A characteristic polynomial for the four-state quantum Potts model on a triangle

The bonds ⟨ij⟩ are 1–2, 1–3, 2–3. Each site has one of four colours. A bond with equal colours has energy J, and each change of one site's colour has amplitude −h. Enclose the lowest eigenvalue E₀ for
  (a) J = −3; h = 1
  (b) J = 4; h = 3

Bounds are rounded outwards (lower ones down, upper ones up). Percentages come from the rounded numbers as printed.

(a) No off-diagonal element is positive, so by Perron–Frobenius some ground state is nonnegative and has every symmetry. Up to the site permutations (1 2 3) and (1 2), and renaming the colours, the amplitudes (with their weights) are ψ₁ on AAA (4), ψ₂ on AAB (36), ψ₃ on ABC (24). The weight w counts the configurations that share an amplitude. H is symmetric for the squared norm Σ wψ², and ⟨H⟩ = Σ wψ(Hψ)/Σ wψ². On the amplitudes, H acts as
  (Hψ)₁ = −9ψ₁ − 9ψ₂
  (Hψ)₂ = −ψ₁ − 7ψ₂ − 4ψ₃
  (Hψ)₃ = −6ψ₂ − 3ψ₃
The sums of the principal minors, size by size, are −9 − 7 − 3 = −19; 54 + 27 − 3 = 78; 54. So q(x) = det(x − H) = x³ + 19x² + 78x − 54.

Expand about a whole number just below the spectrum: q(−13 + u) = u³ − 20u² + 91u − 54. The roots u are real because H is Hermitian, and positive because the signs alternate. With cₖ the coefficient of uᵏ, Σ 1/u = −c₁/c₀ and Σ 1/u² = (c₁² − 2c₀c₂)/c₀², and each sum exceeds the term of the lowest root. Σ 1/u = 91/54 gives E₀ ≥ −12.4066 (Newton's step), and Σ 1/u² = (91² − 2·54·20)/54² gives E₀ ≥ −13 + 54/√6121 ≥ −12.3098. The quotient of the sums is a weighted mean of the roots, so E₀ ≤ −13 + 91·54/6121 ≤ −12.1971. The trial state ψ = (8, 3, 2) has Hψ = (−99, −37, −24) and ⟨H⟩ = (−3168 − 3996 − 1152)/(256 + 324 + 96) = −2079/169 ≤ −12.3017.

Hence −12.3098 ≤ E₀ ≤ −12.3017, a gap of 0.25% of the trial energy's depth below the best unsymmetrized configuration (at −9). Numerically (uncertified) E₀ ≈ −12.30377, so the lower bound has 74% of the slack.

(b) Now
  (Hψ)₁ = 12ψ₁ − 27ψ₂
  (Hψ)₂ = −3ψ₁ − 8ψ₂ − 12ψ₃
  (Hψ)₃ = −18ψ₂ − 9ψ₃
The minors add to 12 − 8 − 9 = −5; −177 − 108 − 144 = −429; −999. So q(x) = x³ + 5x² − 429x + 999.

Now q(−25 + u) = u³ − 70u² + 1196u − 776. Σ 1/u = 299/194 gives E₀ ≥ −24.3512, and Σ 1/u² = (1196² − 2·776·70)/776² gives E₀ ≥ −25 + 776/√1321776 ≥ −24.3251. Their quotient gives E₀ ≤ −25 + 1196·776/1321776 ≤ −24.2978. The trial state ψ = (3, 4, 5) has Hψ = (−72, −101, −117) and ⟨H⟩ = (−864 − 14544 − 14040)/(36 + 576 + 600) = −2454/101 ≤ −24.2970.

Hence −24.3251 ≤ E₀ ≤ −24.2978, a gap of 0.11% of the upper bound's depth below the best unsymmetrized configuration (at 0). Numerically E₀ ≈ −24.3247, so the upper bound has 99% of the slack.